Blume–Emery–Griffiths model on the kagome lattice, with J₁, J₂, K₁, h and D

The infinite kagome lattice consists of the integer points (x, y) with x and y not both even, with metric R² = x² + xy + y². Each site has a spin S = 0 or ±1, and H = Σ J SᵢSⱼ + Σ K Sᵢ²Sⱼ² + Σ D Sᵢ² − Σ h Sᵢ, counting each pair once, with couplings labelled by symmetry class.

class | R² | example | pairs per site
1 | 1 | (1,0) to (0,1) | 2
2 | 3 | (−1,0) to (0,1) | 2

Bound the ground-state energy per site, E₀, for (J₁, J₂, K₁, h, D) = (6, −1, 3, 2, −2), (3, −1, 3, 16, 2), (6, 1, 3, 3, 7), (6, −1, −4, 1, 3), (6, −2, 2, 17, 7), (−4, 3, −3, 3, −2) and (3, 1, 2, 14, 1).

With spatial averages M = ⟨S⟩, Q = ⟨S²⟩, C = ⟨SᵢSⱼ⟩ and X = ⟨Sᵢ²Sⱼ²⟩, the energy per site is E = 2J₁C₁ + 2J₂C₂ + 2K₁X₁ − hM + DQ. An inequality that holds in every state of a small cluster can be averaged over all the cluster's symmetry images. That makes it a linear constraint on these moments in any configuration, periodic or not. Below, a, b, c, … are the values on a cluster's sites, in order, and brackets give the classes of their pairs. Each step adds a constraint that the last optimum violates, and minimizes E again. The steps were picked from a wider search, with the final certificate known.

For (6, −1, 3, 2, −2), E = −2M − 2Q + 12C₁ − 2C₂ + 6X₁. Term by term, E ≥ −18 at the moments (M, Q, C₁, C₂, X₁) = (1, 1, −1, 1, 0).
On the pair a (1,0), b (0,1) [in class 1], the integer N = a+b has ⟨N⟩ = 2M and ⟨N²⟩ = 2Q + 2C₁, so N(N−1) ≥ 0 gives L₁ = −M + Q + C₁ ≥ 0. It was −1 at the last optimum; now linear programming gives E ≥ −16 at (0, 1, −1, 1, 0).
On the sites of L₁, ab + a²b² ≥ 0 in all 3² states, so L₂ = C₁ + X₁ ≥ 0. It was −1; now E ≥ −10 at (0, 1, −1, 1, 1).
On the equilateral triangle a (1,0), b (0,1), c (1,1) [all pairs in class 1], (a+b+c)(a+b+c−1) ≥ 0 gives L₃ = −M + Q + 2C₁ ≥ 0. It was −1; now E ≥ −8 at (−1, 1, −1, 1, 1).
On the sites of L₃, (a+b+c)(a+b+c+1) ≥ 0 gives L₄ = M + Q + 2C₁ ≥ 0. It was −2; now E ≥ −7 at (0, 1, −1/2, 1, 1/2).
On the sites of L₁, −a² − b² + a²b² ≥ −1 in all 3² states, so L₅ = 1 − 2Q + X₁ ≥ 0. It was −1/2; now E ≥ −16/3 at (0, 2/3, −1/3, 1, 1/3).
On (−1,0), (0,1) [in class 2], (b−a)(b−a−1) ≥ 0 gives L₆ = Q − C₂ ≥ 0. It was −1/3; now E ≥ −14/3 at (0, 2/3, −1/3, 2/3, 1/3).
The certificate is E + 14/3 = (4/3)L₂ + (11/3)L₃ + (5/3)L₄ + (14/3)L₅ + 2L₆, in which no term is negative. From above, a search of periodic cells suggests S = −1 where x − y ≡ 0 mod 3; S = +1 for 2; otherwise S = 0 (9-site √3×√3 cell). Per cell SᵢSⱼ sums to −6 over 18 and 12 over 18 pairs, which matches the optimum, so E₀ = −14/3.
Relative to the ordering energy (a uniformly random configuration’s energy minus this one’s), 4/3 + 14/3 = 6, the gap went 222%, 189%, 89%, 56%, 39%, 11%, 0, and dropping one constraint reopens it to 5.6% (L₂), 33% (L₃), 56% (L₄), 39% (L₅) or 11% (L₆). For general couplings the multipliers are (4J₂ + 8K₁ + 2D − 2J₁)/3 on L₂, (4J₁ − 2J₂ − 4K₁ + 3h − D)/6 on L₃, (4J₁ − 2J₂ − 4K₁ − 3h − D)/6 on L₄, (2J₁ − 4J₂ − 2K₁ − 2D)/3 on L₅ and −2J₂ on L₆. Varying h alone, the proof holds for −16/3 ≤ h ≤ 16/3.

For (3, −1, 3, 16, 2), E = −16M + 2Q + 6C₁ − 2C₂ + 6X₁. With L₁ to L₆, E ≥ −13 at (1, 1/2, 1/2, 1/2, 0).
On (1,0), (a)(a−1) ≥ 0 gives L₇ = −M + Q ≥ 0. It was −1/2; now E ≥ −10 at (1, 1, 0, 1, 1).
On the sites of L₁, (a+b−1)(a+b−2) ≥ 0 gives L₈ = 1 − 3M + Q + C₁ ≥ 0. It was −1; now E ≥ −8 at (1/2, 1/2, 0, 1/2, 0).
On the sites of L₃, (a+b+c−1)(a+b+c−2) ≥ 0 gives L₉ = 2 − 9M + 3Q + 6C₁ ≥ 0. It was −1; now E ≥ −7 at (1/2, 1/2, 1/6, 1/2, 0).
On the sites of L₁, −ab + a²b² ≥ 0 in all 3² states, so L₁₀ = −C₁ + X₁ ≥ 0. It was −1/6; now E ≥ −20/3 at (2/3, 2/3, 1/3, 2/3, 1/3).
The certificate is E + 20/3 = 4L₅ + 2L₆ + 4L₇ + (4/3)L₉ + 2L₁₀. Take S = 0 where x − y ≡ 0 mod 3; otherwise S = +1 (9-site √3×√3 cell). Per cell SᵢSⱼ sums to 6 over 18 and 12 over 18 pairs, which matches the optimum, so E₀ = −20/3.
Relative to the ordering energy, 4 + 20/3 = 32/3, the gap went 59%, 31%, 13%, 3.1%, 0, and dropping one constraint reopens it to 21% (L₅), 6.3% (L₆), 13% (L₉) or 3.1% (L₁₀). Dropping just L₇ costs nothing. The simpler choice of S = 0 where x + y ≡ 0 mod 2; otherwise S = +1 (3-site cell) has moments (2/3, 2/3, 1/3, 1/3, 1/3), so the certificate's nonzero term is L₆ = 1/3, and it lies 2·(1/3) = 2/3 above the lower bound.

For (6, 1, 3, 3, 7), E = −3M + 7Q + 12C₁ + 2C₂ + 6X₁. With L₁ to L₁₀, E ≥ −2 at (0, 0, 0, −1, 0).
On the sites of L₆, (a+b)(a+b+1) ≥ 0 gives L₁₁ = M + Q + C₂ ≥ 0. It was −1; now E ≥ 0 at (1/3, 1/3, 0, −2/3, 0).
The certificate is E = 2L₂ + 5L₃ + 2L₁₁ + 4X₁. Take S = 0 everywhere. Per cell SᵢSⱼ sums to 0 over 6 and 0 over 6 pairs, and the moments are (0, 0, 0, 0, 0), so E₀ = 0.
Relative to the ordering energy, 22/3, the gap went 27%, 0, and dropping one constraint reopens it to 6.8% (L₂), 4.5% (L₃) or 27% (L₁₁).

For (6, −1, −4, 1, 3), E = −M + 3Q + 12C₁ − 2C₂ − 8X₁. With L₁ to L₁₁, E ≥ −13 at (0, 1, −1/2, 1, 1).
On the sites of L₃, 2a² + 2b² + 2c² + 3ab + 3ac + 3bc − a²b² − a²c² − b²c² ≥ 0 in all 3³ states, so L₁₂ = 2Q + 3C₁ − X₁ ≥ 0. It was −1/2; now E ≥ −34/3 at (1/3, 1, −1/3, 1, 1).
The certificate is E + 34/3 = L₃ + (10/3)L₁₂ + (14/3)(1 − Q) + 2(1 − C₂) + (14/3)(1 − X₁). Take S = −1 where x − y ≡ 0 mod 3; otherwise S = +1 (9-site √3×√3 cell). Per cell SᵢSⱼ sums to −6 over 18 and 18 over 18 pairs, which matches the optimum, so E₀ = −34/3.
Relative to the ordering energy, −14/9 + 34/3 = 88/9, the gap went 17%, 0, and dropping one constraint reopens it to 17% (L₁₂). Dropping just L₃ costs nothing. As M = 1/3 − L₃ + (2/3)L₁₂ + (1/3)(1 − Q) − (2/3)(1 − X₁), any configuration within ε of E₀ has 1/3 − ε ≤ M ≤ 1/3 + (1/5)ε.

For (6, −2, 2, 17, 7), E = −17M + 7Q + 12C₁ − 4C₂ + 4X₁. With L₁ to L₁₂, E ≥ −46/9 at (7/18, 1/2, 0, 1/2, 0).
On the sites of L₃, −a² − b² − c² + a²b² + a²c² + b²c² ≥ −1 in all 3³ states, so L₁₃ = 1 − 3Q + 3X₁ ≥ 0. It was −1/2; now E ≥ −14/3 at (1/3, 1/3, 0, 1/3, 0).
The certificate is E + 14/3 = (1/2)L₃ + 4L₆ + (11/6)L₉ + L₁₃ + X₁. Take S = +1 where x − y ≡ 0 mod 3; otherwise S = 0 (9-site √3×√3 cell). Per cell SᵢSⱼ sums to 0 over 18 and 6 over 18 pairs, which matches the optimum, so E₀ = −14/3.
Relative to the ordering energy, 58/9 + 14/3 = 100/9, the gap went 4.0%, 0, and dropping one constraint reopens it to 24% (L₆), 17% (L₉) or 4.0% (L₁₃). Dropping just L₃ costs nothing. For general couplings the multipliers are (3J₁ − h)/2 on L₃, −2J₂ on L₆, (h − J₁)/6 on L₉, (J₁ − 2J₂ − D)/3 on L₁₃ and 2J₂ + 2K₁ + D − J₁ on X₁. Varying h alone, the proof holds for 6 ≤ h ≤ 18.

For (−4, 3, −3, 3, −2), E = −3M − 2Q − 8C₁ + 6C₂ − 6X₁. With L₁ to L₁₃, E ≥ −25 at (1, 1, 1, −1, 1).
On the sites of L₆, (a+b)(a+b−1) ≥ 0 gives L₁₄ = −M + Q + C₂ ≥ 0. It was −1; now E ≥ −22 at (0, 1, 1, −1, 1).
On (1,0), (−1,1), (0,1) [ac, bc in class 1; ab in 2], (a+b−c)(a+b−c−1) ≥ 0 gives L₁₅ = −M + 3Q − 4C₁ + 2C₂ ≥ 0. It was −3; now E ≥ −16 at (0, 1, 1/4, −1, 1).
On (1,−1), (−1,0), (0,1) [all pairs in class 2], (a+b+c)(a+b+c−1) ≥ 0 gives L₁₆ = −M + Q + 2C₂ ≥ 0. It was −1; now E ≥ −15 at (5/6, 1, 1/2, −1/12, 1).
On the sites of L₆, −a − b + ab ≥ −1 in all 3² states, so L₁₇ = 1 − 2M + C₂ ≥ 0. It was −3/4, but (1/3, 1, 1/2, −1/3, 1) still reaches −15.
On the sites of L₁₅, a² + b² + 2c² + 2ab − 2ac − 2bc − a²c² − b²c² ≥ 0 in all 3³ states, so L₁₈ = 2Q − 2C₁ + C₂ − X₁ ≥ 0. It was −1/3; now E ≥ −41/3 at (1/3, 1, 1/3, −1/3, 1).
The certificate is E + 41/3 = (1/3)L₁₆ + (4/3)L₁₇ + 4L₁₈ + (31/3)(1 − Q) + 2(1 − X₁). Take S = −1 where y ≡ 1 mod 4; otherwise S = +1 (6-site cell). Per cell SᵢSⱼ sums to 4 over 12 and −4 over 12 pairs, which matches the optimum, so E₀ = −41/3.
Relative to the ordering energy, −4 + 41/3 = 29/3, the gap went 117%, 86%, 24%, 14%, 14%, 0, and dropping one constraint reopens it to 3.4% (L₁₆), 10% (L₁₇) or 14% (L₁₈). As M = 1/3 + (1/3)L₁₆ − (2/3)L₁₇ + (1/3)(1 − Q), any configuration within ε of E₀ has 1/3 − (1/2)ε ≤ M ≤ 1/3 + ε.

For (3, 1, 2, 14, 1), E = −14M + Q + 6C₁ + 2C₂ + 4X₁. With L₁ to L₁₈, E ≥ −29/6 at (1/2, 1/2, 1/6, 0, 1/6).
On the sites of L₁₆, (a+b+c−1)(a+b+c−2) ≥ 0 gives L₁₉ = 2 − 9M + 3Q + 6C₂ ≥ 0. It was −1; now E ≥ −14/3 at (2/3, 2/3, 1/3, 1/3, 1/3).
The certificate is E + 14/3 = (7/6)L₉ + L₁₀ + L₁₃ + L₁₇ + (1/6)L₁₉. Take S = 0 where x + y ≡ 0 mod 2; otherwise S = +1 (3-site cell). Per cell SᵢSⱼ sums to 2 over 6 and 2 over 6 pairs, which matches the optimum, so E₀ = −14/3.
Relative to the ordering energy, 22/9 + 14/3 = 64/9, the gap went 2.3%, 0, and dropping one constraint reopens it to 13% (L₉), 3.9% (L₁₃) or 2.3% (L₁₉). Dropping just L₁₀ or L₁₇ costs nothing. For general couplings the multipliers are (2J₁ − 4J₂ + 2K₁ + h + D)/18 on L₉, (2K₁ + h + D − 4J₁ − 4J₂)/3 on L₁₀, (4J₁ + 4J₂ + 4K₁ − h − D)/9 on L₁₃, h − 2J₁ − 2J₂ − 2K₁ − D on L₁₇ and (2J₁ + 4J₂ + 2K₁ − h + D)/6 on L₁₉. Varying h alone, the proof holds for 13 ≤ h ≤ 15. Below 13 the structure is beaten by S = +1 where x ≡ 0 mod 2; otherwise S = 0 (3-site cell), with moments (1/3, 1/3, 0, 0, 0).

The searches whose results were kept took 0.2 s.